Ground-state conditions that use the Hamiltonian: 4 electrons in 5 orbitals of vinylborane with its H4–C1–C2–B dihedral at 88°

Vinylborane (C₂H₅B, SMILES C=CB, with its heavy atoms numbered from the left), turned about its C1–C2 bond so that the dihedral H4–C1–C2–B is 88° (from 0°). Bond lengths in Å: C1–C2 1.33; C2–B 1.54; B–H8 1.17. We keep 4 electrons in 5 localized RHF/6-31G* orbitals, and freeze the other 18. Filled in the mean field: 1 = σ(B–H8), 2 = π(C2–B). Empty: 3 = π*(C2–B), 4 = π*(C1–C2), 5 = σ*(B–H8).

H = Σ h_pq E_pq + ½ Σ (pq|rs)(E_pq E_rs − δ_qr E_ps), where E_pq = a_p†a_q + b_p†b_q, and a and b annihilate up and down electrons. Our bounds are for this finite model, defined by these rounded integrals, with h_pq = h_qp, (pq|rs) = (qp|rs) = (rs|pq) and all others zero. Repulsion integrals under 3 were replaced by their mean field. All energies are in millihartree.
h11 = −1665, h22 = −1228, h33 = −1101, h44 = −908, h55 = −834, h12 = −1, h13 = −3, h14 = −18, h15 = −18, h23 = 54, h24 = 79, h25 = 9, h34 = −9, h35 = 1, h45 = 20
(11|11) = 635, (11|22) = 254, (11|33) = 378, (11|44) = 181, (11|55) = 593, (22|22) = 428, (22|33) = 351, (22|44) = 353, (22|55) = 269, (33|33) = 436, (33|44) = 258, (33|55) = 393, (44|44) = 536, (44|55) = 195, (55|55) = 601
(12|12) = 5, (13|13) = 29, (14|14) = 3, (15|15) = 138, (23|23) = 77, (24|24) = 36, (25|25) = 5, (34|34) = 8, (35|35) = 26
(11|12) = 6, (11|13) = 3, (11|14) = 24, (11|15) = −53, (11|23) = −65, (11|24) = −21, (11|25) = −5, (11|34) = 4, (22|14) = −3, (22|15) = 38, (22|23) = 64, (22|24) = −38, (22|34) = −23, (22|35) = 4, (33|13) = 3, (33|14) = 8, (33|15) = 67, (33|23) = −35, (33|24) = −33, (33|34) = −6, (33|45) = 4, (44|12) = −5, (44|14) = −18, (44|15) = 24, (44|23) = 66, (44|24) = 45, (44|25) = 4, (44|45) = 6, (55|12) = 5, (55|14) = 21, (55|15) = −51, (55|23) = −65, (55|24) = −21, (55|25) = −4, (55|34) = 4
(12|13) = −11, (12|25) = 4, (12|35) = −9, (13|25) = −9, (13|35) = 24, (14|15) = −3, (14|23) = −6, (14|24) = −4, (15|23) = −15, (15|24) = −4, (15|25) = 3, (15|45) = 7, (23|24) = −11, (23|34) = −16, (24|34) = 13, (25|35) = −10

We want to raise a lower bound on the energy E of the lowest singlet by using that it is an eigenstate, and not just any state. The variational 2-RDM (two-electron reduced density matrix) lower bound, or bootstrap, is a semidefinite program. Its unknowns are the one- and two-body moments (expectation values), and it minimizes ⟨H⟩ under conditions that the true state meets. The moments that it finds, the minimizer, need not be those of any state. They can be taken real, and averaged over spin rotations. They obey the sum rules ⟨N⟩ = 4, ⟨E_pq N⟩ = 4⟨E_pq⟩ and ⟨S²⟩ = 0, with ⟨b_p†a_q S₊⟩ = 0 since S₊ = Σ a_p†b_p annihilates a singlet. The usual conditions are ⟨O†O⟩ ≥ 0 for every O that removes two electrons (the P condition), adds two (Q) or moves one (G), and each splits into a singlet and a triplet block by the spin of O. We first tried the removal, attachment and spin-flip conditions below on top of P, Q and G, with thresholds just under the exact ones, but together they closed under 1% of the gap. So, to give them more to do, we start with Q and G alone. At each step we try further conditions, going on to larger ones, up to a limit, if none gains much. We shortlist them by their results, and from that list keep the cheapest that gains at least half as much as the best.

For orbital 1, say, α1 = a1†a1, β1 = b1†b1, n1 = E11, m1 = 2 − n1, S1 is its spin, and z1, s1 and d1 project on zero, single and double occupation. A configuration lists the number of electrons in each orbital. The upper bound comes from a trial state, here the lowest singlet eigenvector, at −3741.921. Its main configurations, with their weights rounded down, are 22000 96.8%, 20200 1.1%, 20020 0.70%, 02002 0.63%, 21010 0.24%, 20110 0.12%. Numbers are computed in floating point unless they are called proved. Proved bounds are rounded outwards. Unproved energies and gains can be off by 1 in their last digit, as we round them so that they add up. Working uses the printed numbers, an expectation value given without working uses the unrounded moments, and a 0 may be a small number rounded.

Erdahl's T1 condition is ⟨O†O + OO†⟩ ≥ 0 for any sum O of products of three annihilators. The three-body terms cancel.
If O takes the state into sectors whose energies are all at least E + Δ, then ⟨O†[H, O]⟩ ≥ Δ⟨O†O⟩. With O a combination of single annihilators (removal) or creators (attachment), this is a matrix condition on the two-body moments, as in the extended Koopmans theorem. For spin flips, O is a combination of the a_p†b_q, and we add the same inequality for O†, which cancels the three-body terms.

We need proved thresholds Δ. The trial state proves E ≤ −3741.921, and P, Q, G and all of T1 prove these bounds on the neighbouring sectors, all rounded outwards.
Removing an electron gives a doublet, at least −3453.682. So removal energies are at least −3453.682 − (−3741.921) ≥ 288.
Adding an electron gives a doublet, at least −3668.275. So attachment energies are at least −3668.275 − (−3741.921) ≥ 73.
Flipping a spin gives a triplet, at least −3668.052. So spin-flip energies are at least −3668.052 − (−3741.921) ≥ 73.

Step 1. Q and G give −3755.298, which leaves a gap of 13.377. We show a few of the moments, rounded, in units of 10⁻³. We mostly pick ones that differ a lot from the trial state's, or that a test below depends on.
moment | meaning | trial state | minimizer
d5 | σ*(B–H8) doubly occupied | 6 | 7
m2 | holes in π(C2–B) | 45 | 150
n4 | electrons in π*(C1–C2) | 19 | 94
m1n5 | holes in σ(B–H8) times electrons in σ*(B–H8) | 27 | 43
S2·S4 | spin correlation of π(C2–B) and π*(C1–C2) | −2 | −24
E42 | an electron from π(C2–B) to π*(C1–C2) | 62 | 95
E32² | a pair from π(C2–B) to π*(C2–B) | −213 | −333
Against the trial state, the minimizer changes the terms of H that move no electrons by +21.77. Among the others, it saves most on moving a pair from π(C2–B) to π*(C2–B) (−9.19), then an electron from π(C2–B) to π*(C1–C2) (−6.52), then a pair from σ(B–H8) to σ*(B–H8) (−5.58).
With K = n3 + n4 + n5 electrons excited, ⟨K(K − 1)⟩/⟨K⟩ would be 1 for double excitations alone. It is 0.97 in the trial state and 1.22 in the minimizer, whose excitations come in larger bunches.

The largest Δ at which each condition holds in the trial state is 293 for removal, 111 for attachment and 75 for spin flips, and in the minimizer 315, 124 and 15. That leaves out the eigenvectors of the right-hand side's matrix with eigenvalues under 0.0001.

At each step we search separately for broken removal, attachment and spin-flip inequalities, and reserve up to two numbered tests for them in this step, and up to one in each later step, even if other kinds of test promise more. To find the other numbered tests, we scan thousands of simple inequalities at the minimizer, and pick a few that it breaks, favouring short ones with a large estimated gain.

(1) This tests the energy of flipping a spin in π*(C1–C2), with O = a4†b4. We write out the commutator's largest terms, with the moments as plain numbers, and add the others last.
⟨[O†, [H, O]]⟩ = ⟨96 S2·S4 − 45 E42n4 − 38 E42m2 + (64/3) S3·S4 − 23 E43m2 + 11 E32E42 + 6 E41E32 + …⟩ = 96(−0.024) − 45(−0.0451) − 38(−0.0361) + (64/3)(−0.0403) − 23(−0.0188) + 11(0.0364) + 6(0.0625) + 0.55 ≈ 2
⟨O†O + OO†⟩ = ⟨n4 − 2 d4⟩ = 0.0974
With Δ = 73, ⟨[O†, [H, O]]⟩ − Δ⟨O†O + OO†⟩ = 2 − 73(0.0974) ≈ −5.11, which is impossible. The trial state gives 0.62.

(2) X = m1 − n5, or 2 less the electrons in σ(B–H8) and σ*(B–H8), takes integer values, so X² ≥ X.
⟨X⟩ = ⟨m1 − n5⟩ = 33 − 15 = 18
⟨X²⟩ = ⟨m1 + n5 + 2 z1 + 2 d5 − 2 m1n5⟩ = 33 + 15 + 2(16) + 2(7) − 2(43) = 8
⟨½X(X − 1)⟩ = ½(8) − ½(18) = −5, which is impossible. The trial state gives 0.5.

T2 is like T1, but for products of a creator followed by two annihilators. Braces limit O to some orbitals. Doublet or quartet limits O to that spin. We can ask that a few orbitals have a positive reduced density matrix, with only the electron numbers and spins that the other orbitals can complete. Its higher moments are new unknowns, shared with any other condition on those orbitals.
A condition's cost is its number of Lagrange multipliers: one for an equation or inequality, and r(r + 1)/2 for each spin block with r rows, which makes 1000 for P, Q and G. Its least eigenvalue is that of its matrix at the current minimizer, in the moments' units, with a row for each distinct product of operators. Its gain is the rise in the bound when we add it and solve again. A density matrix has a row for each allowed state. Higher moments are chosen to make the least eigenvalue as large as possible, even where kept conditions share them.
To search for good orbitals for a type of condition, we estimate the gains of many choices, solve with up to three of the most promising, and list the best. Other candidates may just take the orbitals of a numbered test. In all we solve with 13 conditions, and list 9.
condition | cost | least eigenvalue | gain
(1) alone | 1 | – | 1.902
(2) for every choice of orbitals | 10 | – | 1.550
removal energies ≥ 288 | 15 | – | 0.000
attachment energies ≥ 73 | 15 | – | 0.000
density matrix of {2,4} | 15 | −7.1 | 5.624
quartet T2 on {2,3,4} | 45 | −54 | 7.902
triplet P | 55 | −3.8 | 2.827
singlet P | 120 | −57 | 10.499
spin-flip energies ≥ 73 | 325 | – | 4.690
We keep the density matrix of {2,4}, and the gap falls to 7.753.

Step 2. The unit is now 10⁻⁴.
moment | meaning | trial state | minimizer
n4 | electrons in π*(C1–C2) | 188 | 484
z1 | σ(B–H8) empty | 70 | 161
S1·S3 | spin correlation of σ(B–H8) and π*(C2–B) | 1 | 21
S3·S4 | spin correlation of π*(C2–B) and π*(C1–C2) | −10 | −167
E51² | a pair from σ(B–H8) to σ*(B–H8) | −1604 | −1950
⟨K(K − 1)⟩/⟨K⟩ is 1.72, against 0.97 in the trial state.

(3) This tests the energy of flipping a spin in π*(C2–B) and π*(C1–C2), with O = −a3†b3 + a4†b4.
⟨[O†, [H, O]]⟩ = ⟨44 E32E42 − (232/3) E43m2 + (256/3) S3·S4 + 144 E43 + 16 E41E32 + (616/3) S2·S3 + 64 E32m2 + …⟩ = 44(0.0455) − (232/3)(−0.0214) + (256/3)(−0.0167) + 144(−0.0093) + 16(0.075) + (616/3)(−0.0032) + 64(0.0098) + 2.63 ≈ 4.69
⟨O†O + OO†⟩ = ⟨n3 + n4 − 2 d3 − 2 d4 − (8/3) S3·S4⟩ = 0.0972
With Δ = 73, ⟨[O†, [H, O]]⟩ − Δ⟨O†O + OO†⟩ = 4.69 − 73(0.0972) ≈ −2.41, which is impossible. The trial state gives 2.4. Mixing in 2.41/4.81 ≈ 50% of the trial state would repair it, so alone it can close at most that much of the gap.

(4) The spin of π*(C2–B) can couple to σ(B–H8) only while that holds one electron, and S1·S3 is −¾ in a singlet and ¼ in a triplet. So S1·S3 ≤ ¼ s1.
⟨¼ s1 − S1·S3⟩ = ¼(7) − 21 = −19.25, which is impossible. The trial state gives 2.5.

The stability condition is ⟨[O†, [H, O]]⟩ ≥ 0 for every combination O of the E_pq, which keeps N and S and so can't lower the energy.
We solve with 11 conditions, and list 9.
condition | cost | least eigenvalue | gain
(3) alone | 1 | – | 0.137
quartet T2 on {1,4} | 3 | −28 | 0.150
removal energies ≥ 288 | 15 | – | 0.000
attachment energies ≥ 73 | 15 | – | 0.000
(4) for every choice of orbitals | 20 | – | 0.097
triplet P | 55 | −37 | 2.652
singlet P | 120 | −283 | 4.957
stability condition | 325 | – | 0.000
spin-flip energies ≥ 73 | 325 | – | 0.694
We keep triplet P, and the gap falls to 5.101.

Step 3.
moment | meaning | trial state | minimizer
n4 | electrons in π*(C1–C2) | 188 | 395
S3·S4 | spin correlation of π*(C2–B) and π*(C1–C2) | −10 | −127
E31² | a pair from σ(B–H8) to π*(C2–B) | −435 | −1200
E32² | a pair from π(C2–B) to π*(C2–B) | −2135 | −2532
E51² | a pair from σ(B–H8) to σ*(B–H8) | −1604 | −1770
⟨K(K − 1)⟩/⟨K⟩ is 1.54, against 0.97 in the trial state.

(5) This tests the energy of flipping a spin in π*(C2–B), π*(C1–C2) and σ*(B–H8), with O = −a3†b3 + 2 a4†b4 − a5†b5.
⟨[O†, [H, O]]⟩ = ⟨99 E32E42 − (533/3) E43m2 + 324 E43 + 192 S3·S4 + 38 E41E32 − 152 E42m2 − 180 E42n4 + …⟩ = 99(0.0475) − (533/3)(−0.0216) + 324(−0.0103) + 192(−0.0127) + 38(0.0567) − 152(−0.0086) − 180(−0.0072) + 1.28 ≈ 8.8
⟨O†O + OO†⟩ = ⟨n3 + 4 n4 + n5 − 2 d3 − 8 d4 − 2 d5 − (16/3) S3·S4 + (8/3) S3·S5 − (16/3) S4·S5⟩ = 0.198
With Δ = 73, ⟨[O†, [H, O]]⟩ − Δ⟨O†O + OO†⟩ = 8.8 − 73(0.198) ≈ −5.65, which is impossible. The trial state gives 4.62. So alone it can close at most 5.65/10.27 ≈ 55% of the gap.

(6) This tests the amplitude for moving a pair from π(C2–B) to π*(C2–B) with the P operators u = a3b3, v = a2b2 and w = a1b1.
⟨u†u⟩ = ⟨α3β3⟩ = ⟨d3⟩ = 96
⟨v†v⟩ = ⟨α2β2⟩ = ⟨1 − m2 + z2⟩ = 10000 − 702 + 292 = 9590
⟨w†w⟩ = ⟨α1β1⟩ = ⟨1 − m1 + z1⟩ = 10000 − 251 + 119 = 9868
⟨u†v⟩ = ⟨a3†b3†b2a2⟩ = ⟨½ E32²⟩ = ½(−2532) = −1266
⟨u†w⟩ = ⟨a3†b3†b1a1⟩ = ⟨½ E31²⟩ = ½(−1200) = −600
⟨v†w⟩ = ⟨a2†b2†b1a1⟩ = ⟨½ E21²⟩ = ½(173) = 86.5
For O = 17u + 2v + w, ⟨O†O⟩ = 289(96) + 4(9590) + 9868 + 68(−1266) + 34(−600) + 4(86.5) = −30170, which is impossible. The trial state gives 4307.

We solve with 12 conditions, and list 8.
condition | cost | least eigenvalue | gain
(6) alone | 1 | – | 1.122
(5) alone | 1 | – | 0.175
quartet T2 on {1,2} | 3 | −5.9 | 0.041
density matrix of {1,5} | 15 | −10 | 0.778
removal energies ≥ 288 | 15 | – | 0.000
attachment energies ≥ 73 | 15 | – | 0.000
singlet P | 120 | −273 | 3.400
spin-flip energies ≥ 73 | 325 | – | 0.532
We keep singlet P, and the gap falls to 1.701.

Step 4.
moment | meaning | trial state | minimizer
m1m2 | holes in σ(B–H8) times holes in π(C2–B) | 18 | 183
m1n3 | holes in σ(B–H8) times electrons in π*(C2–B) | 34 | 173
m2n3 | holes in π(C2–B) times electrons in π*(C2–B) | 513 | 600
m2n4 | holes in π(C2–B) times electrons in π*(C1–C2) | 343 | 464
E32 | an electron from π(C2–B) to π*(C2–B) | −360 | −373
Against the trial state, the minimizer changes the terms of H that move no electrons by +2.82. Among the others, it saves most on moving an electron from π(C2–B) to π*(C2–B) (−0.80), then two electrons from σ(B–H8) and π(C2–B) to π*(C2–B) and σ*(B–H8) (−0.74), then a pair from π(C2–B) to π*(C2–B) (−0.72).
⟨K(K − 1)⟩/⟨K⟩ is 1.32, against 0.97 in the trial state.

(7) An odd number of electrons in π*(C2–B) and π*(C1–C2) leaves a net spin. With Y = 2 m2 − n3 − n4 − 1 and T = S3 + S4, Y + 2Tz is odd, so its square is at least 1, and averaging over rotations gives 3Y² + 4T² ≥ 3.
⟨Y²⟩ = ⟨1 + 3 n3 + 3 n4 + 8 z2 + 2 d3 + 2 d4 − 4 m2n3 − 4 m2n4 + 2 n3n4⟩ = 10000 + 3(316) + 3(257) + 8(214) + 2(140) + 2(80) − 4(600) − 4(464) + 2(100) = 9815
⟨T²⟩ = ⟨¾ s3 + ¾ s4 + 2 S3·S4⟩ = ¾(36) + ¾(97) + 2(−20) ≈ 60
⟨3Y² + 4T² − 3⟩ = 3(9815) + 4(60) − 30000 = −315, which is impossible. The trial state gives 152.

Three sets in braces give the orbitals for each of O's three factors.
We solve with 20 conditions, and list 11.
condition | cost | least eigenvalue | gain
(6) alone | 1 | – | 0.000
quartet T2 on {2,3} | 3 | −1.3 | 0.003
attachment energies ≥ 73 | 15 | – | 0.000
density matrix of {1,3} | 15 | −4.7 | 0.102
removal energies ≥ 288 | 15 | – | 0.000
(7) for every choice of orbitals | 30 | – | 0.151
T1 on {2,3,4} | 37 | −28 | 0.366
T1 on {5}{1,2,3}{1,3,5} | 72 | −28 | 0.718
density matrix of {1,2,3} | 91 | −3.8 | 0.628
T2 on {2,3}†{5}{1,2,3} | 99 | −16 | 0.305
spin-flip energies ≥ 73 | 325 | – | 0.000
The last addition has cut the gain of (6) from 1.122 to 0.000. We keep T1 on {2,3,4}, and the gap falls to 1.335.

Step 5.
moment | meaning | trial state | minimizer
m1m2 | holes in σ(B–H8) times holes in π(C2–B) | 18 | 122
m2n4 | holes in π(C2–B) times electrons in π*(C1–C2) | 343 | 409
m2n5 | holes in π(C2–B) times electrons in σ*(B–H8) | 13 | 98
n3n5 | electrons in π*(C2–B) times electrons in σ*(B–H8) | 10 | 70
E51² | a pair from σ(B–H8) to σ*(B–H8) | −1604 | −1657
⟨K(K − 1)⟩/⟨K⟩ is 1.27, against 0.97 in the trial state.

(8) This tests the amplitude for moving a pair from σ(B–H8) to π*(C2–B) with the T2 operators u = E31a5, v = E35a1, w = E21a1 and x = E13a5, writing (u,v) for ⟨u†v + vu†⟩.
(u,u) = ⟨n5 + ½ m1n3 − ½ m1n5 − ½ n3n5 − 2 S1·S3⟩ = 150 + ½(103) − ½(299) − ½(70) − 2(7) = 3
(v,v) = ⟨n5 + ½ m1n3 − ½ m1n5 − ½ n3n5 − 2 S3·S5⟩ = 150 + ½(103) − ½(299) − ½(70) − 2(0) = 17
(w,w) = ⟨½ m2 + z1 − ½ m1m2⟩ = ½(505) + 78 − ½(122) = 269.5
(x,x) = ⟨2 − m1 − n3 − n5 + ½ m1n3 + ½ m1n5 + ½ n3n5 − 2 S1·S3⟩ = 20000 − 168 − 298 − 150 + ½(103) + ½(299) + ½(70) − 2(7) = 19606
(u,v) = ⟨−½ n5 − ¼ m1n3 + ¼ m1n5 + ¼ n3n5 + S1·S3 − S1·S5 + S3·S5⟩ = −½(150) − ¼(103) + ¼(299) + ¼(70) + 7 − 0 + 0 = −1.5
(u,w) = ⟨−½ E21E53 − ½ E51E23⟩ = −½(150) − ½(−52) = −49
(u,x) = ⟨E31²⟩ = −534
(v,w) = ⟨½ E21E53⟩ = ½(150) = 75
(v,x) = ⟨−½ E31²⟩ = −½(−534) = 267
(w,x) = 0
For O = 20u − 9v + 6w + x, (O,O) = 400(3) + 81(17) + 36(269.5) + 19606 − 360(−1.5) + 240(−49) + 40(−534) − 108(75) − 18(267) + 12(0) = −13601, which is impossible. The trial state gives 10382. So alone it can close at most 13601/23983 ≈ 57% of the gap.

(9) An odd number of electrons in π(C2–B) and π*(C2–B) leaves a net spin. With Y = m2 − n3 − 2 n4 + 1 and T = S2 + S3, Y + 2Tz is odd, so 3Y² + 4T² ≥ 3.
⟨Y²⟩ = ⟨1 + 3 m2 − n3 + 2 z2 + 2 d3 + 8 d4 − 2 m2n3 − 4 m2n4 + 4 n3n4⟩ = 10000 + 3(505) − 298 + 2(228) + 2(133) + 8(73) − 2(575) − 4(409) + 4(44) = 9913
⟨T²⟩ = ⟨¾ s2 + ¾ s3 + 2 S2·S3⟩ = ¾(49) + ¾(32) + 2(−14) ≈ 33
⟨3Y² + 4T² − 3⟩ = 3(9913) + 4(33) − 30000 = −129, which is impossible. The trial state gives 48.

We solve with 14 conditions, and list 10.
condition | cost | least eigenvalue | gain
(8) alone | 1 | – | 0.174
quartet T2 on {4,5} | 3 | −3.8 | 0.012
removal energies ≥ 288 | 15 | – | 0.000
density matrix of {1,3} | 15 | −2.0 | 0.040
attachment energies ≥ 73 | 15 | – | 0.000
(9) for every choice of orbitals | 30 | – | 0.041
T1 on {5}{1,2,3}{1,3,5} | 72 | −15 | 0.510
density matrix of {2,3,4} | 91 | −1.0 | 0.173
(8) for every choice of orbitals | 120 | – | 0.174
spin-flip energies ≥ 73 | 325 | – | 0.000
We keep T1 on {5}{1,2,3}{1,3,5}, and the gap falls to 0.825.

How much does the threshold matter? The least spin-flip energy, from the sectors' lowest eigenvalues, is 74.3. We impose the spin-flip condition with several thresholds, valid or not.
Δ | bound at the start | with our other additions
−27 | −3755.298 | −3742.746
73 | −3750.608 | −3742.746
80 | −3749.477 | −3741.902
95 | −3730.884 | −3717.343
175 | over 100 above the trial state | over 100 above the trial state
From Δ = 80 on, a result lies above the trial state's −3741.921. So a threshold that is only guessed can give a false bound.

T2′ extends T2 by letting each of its two squares add its own single annihilators, on any of the same orbitals, to O.
Our five additions cost 299. Leaving out each addition in turn would lose 0.000, 0.258, 3.011, 0.158 and 0.510. So the density matrix of {2,4} could now be dropped. For comparison, P, Q and G leave 1.701 alone, or 0.002 with all of T2′.

For the conditions that we kept, the Lagrange multipliers write H as a constant plus terms with nonnegative expectation values (a sum-of-squares certificate, too long to print). Rounding them and the trial state, checking in exact arithmetic and rounding the result outwards proves −3742.746 ≤ E ≤ −3741.921.
Evaluating the certificate in the trial state shows where the remaining gap is, rounded so as to add up: 0.005 in Q, 0.357 in G, 0.123 in triplet P, 0.105 in singlet P, 0.041 in T1 on {2,3,4} and 0.194 in T1 on {5}{1,2,3}{1,3,5}. The other condition has under 0.001.